Bounds on the spin states of a dimer of σ-, π- and δ-bonded ions with 14 electrons

The cluster has eight orbitals and 14 electrons, with model parameters in eV:
- ion A: orbitals σ, π, π′ and δ at ε = 0, with σ raised by 0.3; U = 3, J = 0.7
- ion B: orbitals σ, π, π′ and δ at ε = −1, with σ raised by 0.3; U = 3, J = 0.7
Each atom has Σ εᵢnᵢ + U Σ nᵢ↑nᵢ↓, plus Kanamori's (U − 5J/2)nᵢnⱼ − 2J Sᵢ·Sⱼ + J(c†ᵢ↑c†ᵢ↓cⱼ↓cⱼ↑ + h.c.) for each pair of its orbitals. The hopping −t Σσ (c†ᵢσ cⱼσ + h.c.) has t = 2.8 for A(σ)–B(σ); t = 1.4 for A(π)–B(π) and A(π′)–B(π′); t = 0.35 for A(δ)–B(δ).

E(S) is this finite model's lowest energy with total spin S, measured from 56.6 eV, the rounded minimum without hopping. Which spin is lowest, and how much of the Hilbert space does a proof need?

Bounds are rounded outwards (lower ones down, upper ones up, after a tiny safety margin that can shift even round values). Unless stated otherwise, differences and percentages come from the printed numbers.

Write n(s) for an atom with n electrons and spin s. The atomic multiplets used below are
- A: 6(1) at 22.2; 6(0) at 23.428, 23.9 and 26.572; 7(1/2) at 31.8 and 32.1; 8(0) at 42.6
- B: 6(1) at 16.2; 6(0) at 17.428, 17.9 and 20.572; 7(1/2) at 24.8 and 25.1; 8(0) at 34.6

Sort the states of spin S into classes by the multiplet on each atom. If a state's parts have lengths xₖ, then ⟨H⟩ ≥ Σ fₖxₖ² − 2Σ τₖₗxₖxₗ, where fₖ is class k's atomic energy and τₖₗ, for l < k, is the norm of the hopping between two classes. So this comparison matrix's lowest eigenvalue bounds E(S) from below. H also conserves the parity of the electron count in each of {A(σ), B(σ)}, {A(π), B(π)}, {A(π′), B(π′)} and {A(δ), B(δ)}, so each parity sector can have its own matrix, and E(S) is at least the least of their bounds. Numerically a lowest state lies in (even, even, even, even) for S = 0 and (odd, odd, even, even) for S = 1. There the matrix has eight classes for S = 0 and four classes for S = 1.

class | A B | f | τ to earlier rows, S = 0 | τ to earlier rows, S = 1 | x² at the bound, S = 0 | true weight
1 | 7(1/2) 7(1/2) | 0 | – | no such state | 0.544 | 0.605
2 | 6(1) 8(0) | 0.2 | no such state | – | – | –
3 | 7(1/2) 7(1/2) | 31.8 + 25.1 − 56.6 = 0.3 | no such state | 1.40 to 2 | – | –
4 | 7(1/2) 7(1/2) | 32.1 + 24.8 − 56.6 = 0.3 | no such state | 2.80 to 2 | – | –
5 | 7(1/2) 7(1/2) | 0.6 | – | no such state | 0.061 | 0.002
6 | 6(0) 8(0) | 1.428 | 3.58 to 1, 0.700 to 5 | no such state | 0.214 | 0.232
7 | 6(0) 8(0) | 1.9 | 1.98 to 5 | no such state | 0.006 | 0.00006
8 | 8(0) 6(1) | 2.2 | no such state | 2.80 to 3, 1.40 to 4 | – | –
9 | 8(0) 6(0) | 3.428 | 3.58 to 1, 0.700 to 5 | no such state | 0.121 | 0.129
10 | 8(0) 6(0) | 3.9 | 1.98 to 5 | no such state | 0.003 | 0.00003
11 | 6(0) 8(0) | 4.572 | 1.69 to 1, 1.48 to 5 | no such state | 0.030 | 0.019
12 | 8(0) 6(0) | 6.572 | 1.69 to 1, 1.48 to 5 | no such state | 0.021 | 0.013

With their entries unrounded, the matrices' lowest eigenvalues are at least −4.663 and −3.581. Next, keep all states below a cut in f. Alone they give an upper bound. Keeping their coupling to the rest, whose own block is replaced by floors from its comparison matrix, gives a lower bound. For S = 0 the cuts keep 16, 25 and 35 of 36 states. The last row is a verified diagonalization, and the others took 0.08 s in all.

method | E(0) | E(1)
classes by charge alone | ≥ −4.573 | ≥ −3.953
classes by multiplet | ≥ −4.663 | ≥ −3.581
classes by multiplet and parity | ≥ −4.663 | ≥ −3.581
cut at 1 eV | [−4.420, 0.001] | [−3.581, −2.880]
cut at 3 eV | [−4.420, −2.997] | [−3.581, −3.580]
cut at 6 eV | [−4.420, −4.285] | [−3.581, −3.580]
all states | [−4.4193, −4.4192] | [−3.5802, −3.5801]

For S = 0 the multiplet bound in the sector shown misses the last row's upper end by 0.2438 eV, or 5.5% of |E(0)|, which measures the gain from hopping. Making the true state's couplings between classes all negative accounts for 84% of the unrounded slack; that part is interference around loops of classes. Finer classes needn't help: for S = 0, splitting the charge classes by multiplet lowers the bound. The ground state is a singlet, and the triplet is 839.0 to 839.2 meV higher. Given its upper bound, the rows down to classes by charge alone already exclude the other spin shown.

With every hopping scaled, the bound by multiplet and parity and a numerical eigenvector give these brackets.

factor | E(0) | E(1) | width/|E(0)|
0.25 | [−0.664, −0.645] | [−0.60943, −0.60942] | 2.9%
0.5 | [−1.889, −1.809] | [−1.56470, −1.56469] | 4.4%
1.5 | [−7.558, −7.134] | [−5.64271, −5.64270] | 5.9%
2 | [−10.495, −9.885] | [−7.72185, −7.72184] | 6.2%